Magnetization steps of spins 1 on a ring of 20

All 20 sites have spin s = 1. H = Σ J Sᵢ·Sⱼ over 20 bonds:
J = 1 on the path 1–2–…–20, 1–20
Bound the lowest energy E(S) of each total spin. With M the total Sᶻ, which M are provably the ground state's in H − hM?

Bounds on E(S) are rounded outwards (lower ones down, upper ones up). Gaps, steps and percentages come from the printed numbers.

The polarized state has E(20) = 20×1 = 20. A magnon Σ uᵢS⁻ᵢ lowers this by ε if εuᵢ = Σⱼ J sⱼ(uᵢ − uⱼ). Here Σⱼ J sⱼ is 2 on every site, which leads to ε(ε − 2)²(ε − 4)(ε² − 3ε + 1)²(ε² − 5ε + 5)²(ε⁴ − 8ε³ + 19ε² − 12ε + 1)² = 0. The largest ε is 4. With each spin split into 2s spins 1/2, magnons are bosons whose hard cores and SᶻSᶻ repulsion (J > 0) only raise the energy, so E(20 − k) ≥ 20 − 4k, and ε is the saturation field. A mode with this ε has u = 1 on {1,3,5,7,9,11,13,15,17,19} and −1 on {2,4,6,8,10,12,14,16,18,20}.

For S = 6, split H − 2M into solvable pieces and their symmetry images, whose minima add up to a lower bound. S(A) sums the spins on the sites A, and a ⊗ b → c gives the sizes of two spins and of their sum. M′ is a piece's own M:
  S₁·S₂ − M′ is least at 1 ⊗ 1 → 0: −2 − 1×0 = −2 [20 images]
The pieces' fields total 2×1 = 2 on every site. The sum is −20×2 = −40, so at M = S, E(S) ≥ −40 + 2S.

A moment bound minimizes ⟨H⟩ requiring only ⟨O†O⟩ ≥ 0 for spin polynomials O of a given degree (at degree 3, scalars and vectors on connected sites), and that S² acts as S(S+1) in the moments used. From degree 2 it also uses two facts about a sector's lowest state: ⟨[H, Sᵢ·Sⱼ×Sₖ]⟩ = 0, and ⟨[O, [H, O]]⟩ ≥ 0 for O = Σ c Sᵢ·Sⱼ. At S = 6 the sizes are 10 (<0.1 s), 540 (2 s) and 709 (2 s) moments. Certified bounds on E(S), with the pieces retuned for each S:
S | multiplets | magnons ≥ | pieces ≥ | degree 1 ≥ | degree 2 ≥ | degree 3 ≥ | trial ≤
19 | 19 | 16.000 | 16.000 | −2.001 | 15.608 | 15.964 | 16.000
18 | 190 | 12.000 | 12.000 | −5.801 | 11.415 | 11.951 | 12.050
17 | 1310 | 8.000 | 8.000 | −9.401 | 7.423 | 7.998 | 8.195
16 | 6935 | 4.000 | 4.000 | −12.801 | 3.633 | 4.203 | 4.479
15 | 29,849 | 0.000 | 0.000 | −16.001 | 0.044 | 0.607 | 0.935
14 | 108,186 | −4.000 | −4.000 | −19.001 | −3.343 | −2.787 | −2.416
13 | 338,010 | −8.000 | −8.000 | −21.801 | −6.527 | −5.972 | −5.568
12 | 925,395 | −12.000 | −12.000 | −24.401 | −9.506 | −8.955 | −8.521
11 | 2,246,465 | −16.000 | −16.000 | −26.801 | −12.280 | −11.741 | −11.281
10 | 4,877,300 | −20.000 | −20.000 | −29.001 | −14.846 | −14.327 | −13.849
9 | 9,528,500 | −24.000 | −22.000 | −31.001 | −17.204 | −16.710 | −16.225
8 | 1.7×10⁷ | −28.000 | −24.000 | −32.801 | −19.350 | −18.888 | −18.404
7 | 2.7×10⁷ | −32.000 | −26.000 | −34.401 | −21.283 | −20.860 | −20.381
6 | 3.9×10⁷ | −36.000 | −28.000 | −35.801 | −22.999 | −22.620 | −22.149
5 | 5.1×10⁷ | −40.000 | −30.000 | −37.001 | −24.493 | −24.161 | −23.700
4 | 5.9×10⁷ | −44.000 | −30.000 | −38.001 | −25.758 | −25.475 | −25.026
3 | 6.1×10⁷ | −48.000 | −30.000 | −38.801 | −26.782 | −26.547 | −26.123
2 | 5.4×10⁷ | −52.000 | −30.000 | −39.401 | −27.554 | −27.358 | −26.985
1 | 3.7×10⁷ | −56.000 | −30.000 | −39.801 | −28.055 | −27.886 | −27.615
0 | 1.3×10⁷ | −60.000 | −30.000 | −40.001 | −28.278 | −28.119 | −28.040

Relative to the spectrum's width, about 20 + 28.04 = 48.04, the worst gaps to the trial energies are 67% for magnons (at S = 0), 13% for pieces (at S = 5), 37% for degree 1 (at S = 19), 2.1% for degree 2 (at S = 11) and 1.0% for degree 3 (at S = 9).

M = S is lowest wherever its trial energy − hS is below the lower bound − hS′ of every other spin S′. That proves these steps below saturation:
  M = 0 between h = 0 and −27.886 + 28.04 = 0.154
This, at M = 0, spans 3.9% of the saturation field. The table leaves M = 1, 2, 3, 4, 5, 6, 7, 8, 9, 10, 11, 12, 13, 14, 15, 16, 17, 18 and 19 undecided. The graph is bipartite, so Lieb–Mattis gives S = 0 at h = 0 without any numerics.